Stark shift of maleonitrile at 15 kV/cm

Treat maleonitrile (SMILES N#C/C=C\C#N) as a rigid rotor with principal axes a, b and c, ignoring nuclear spin. Its calculated dipole (B3LYP/def2-SVPD) is 5.32 D along the b axis. With no angular momentum about the field, a state is a function of the field's direction n = (x, y, z) in the frame (a, b, c). In GHz, with its rounded rotational constants, a coupling of 0.5034 per D·kV/cm and L = −i n×∇ on the unit sphere,

H = 7.69 L_x² + 2.51 L_y² + 1.89 L_z² − 40.2y.

Bound its lowest eigenvalue E, and how well 15 kV/cm orients the dipole. All claims are about this model, not about experiment.

Bounds, including derived ones and any figure marked "at least", are rounded outwards (lower ones down, upper ones up). Gaps and percentages come from the printed bounds.

The field term alone gives E ≥ −40.2. To use the kinetic energy, take Barta's bound E ≥ min Hψ/ψ with ψ = exp(k·n). The linear part of this local energy is (9.58k_y − 40.2)y, when k_x = k_z = 0, and the rest is −7.69(n×k)_x² − 2.51(n×k)_y² − 1.89(n×k)_z². Cancelling the linear part, with k ≈ (0, 4.2, 0), proves E ≥ −136, worse than before. The better choice k = (0, 1.5, 0) has

Hψ/ψ ≈ −25.83y − 4.253x² − 17.303z².

Add 17.31(x² + y² + z² − 1), which is zero, and complete the squares:

13.06x² + 17.31(y − 0.7461)² + 0.0075z² − 26.946.

Done in exact fractions, this gives E ≥ −26.95.

From above, k = (0, 2, 0) has |⟨n⟩| = coth 2|k| − 1/(2|k|) = 0.750671, with |k| = 2.00000, and energy (0.750671/2.00000)(4.79·2² − 40.2·2). Hence E ≤ −22.98.

For a convergent ladder, keep the spherical harmonics up to J, and within the rest replace the field term by its minimum, −40.2. That lowers H and leaves only shell J + 1 coupled; higher shells lie above 1.89(J + 2)(J + 3) − 40.2. At J = 0 the coupled levels solve E = −40.2²/[3(−30.62 − E)], the rest of shell 1 lies at −35.80 and −30.00, and the bound is the least of all these.

J | lower | Ritz (upper) | gap/|E| | time
0 | −44 | 0 | 188% | 4 ms
1 | −35 | −18 | 72% | 5 ms
2 | −25.6 | −22.8 | 12% | 5 ms
3 | −23.56 | −23.40 | 0.68% | 5 ms
4 | −23.4682 | −23.4618 | 0.027% | 6 ms
5 | −23.46550 | −23.46530 | 0.00085% | 8 ms
6 | −23.465433 | −23.465428 | 2.1×10⁻⁵% | 10 ms
7 | −23.465432 | −23.465431 | 4.3×10⁻⁶% | 10 ms

So the exponentials miss E by 15% from below and 2.1% from above, and the ladder passes them at J = 2 and J = 3. Second-order perturbation theory, −(40.2²/9.58)/3 = −56.2, is too low by at least 32. Harmonic libration about the field, with quanta 12.33 and 24.87, gives half their sum less 40.2, or −21.6, too high by at least 1.8.

E is concave in the field, and its slope against the relative field is −40.2⟨cos⟩, for the angle between dipole and field. At 14.85 and 15.15 kV/cm it is at least −23.15769 and −23.77367, against at most −23.46543 midway. So (−23.15769 + 23.46543)/0.01 ≤ 40.2⟨cos⟩ ≤ (−23.46543 + 23.77367)/0.01, and for maleonitrile ⟨cos⟩ lies in [0.7655, 0.7668]. The next eigenvalue of this H, 4.4 above E without a field, lies in [−11.61310, −11.61309] by the last row's matrices, which is 11.8523 to 11.8524 above it.

Gaps and ratios use the printed bounds unless stated. Intermediate decimals and uncertified values are each rounded from full precision. The comparisons with E use the table's best bounds, which are tighter than the worked exponentials'.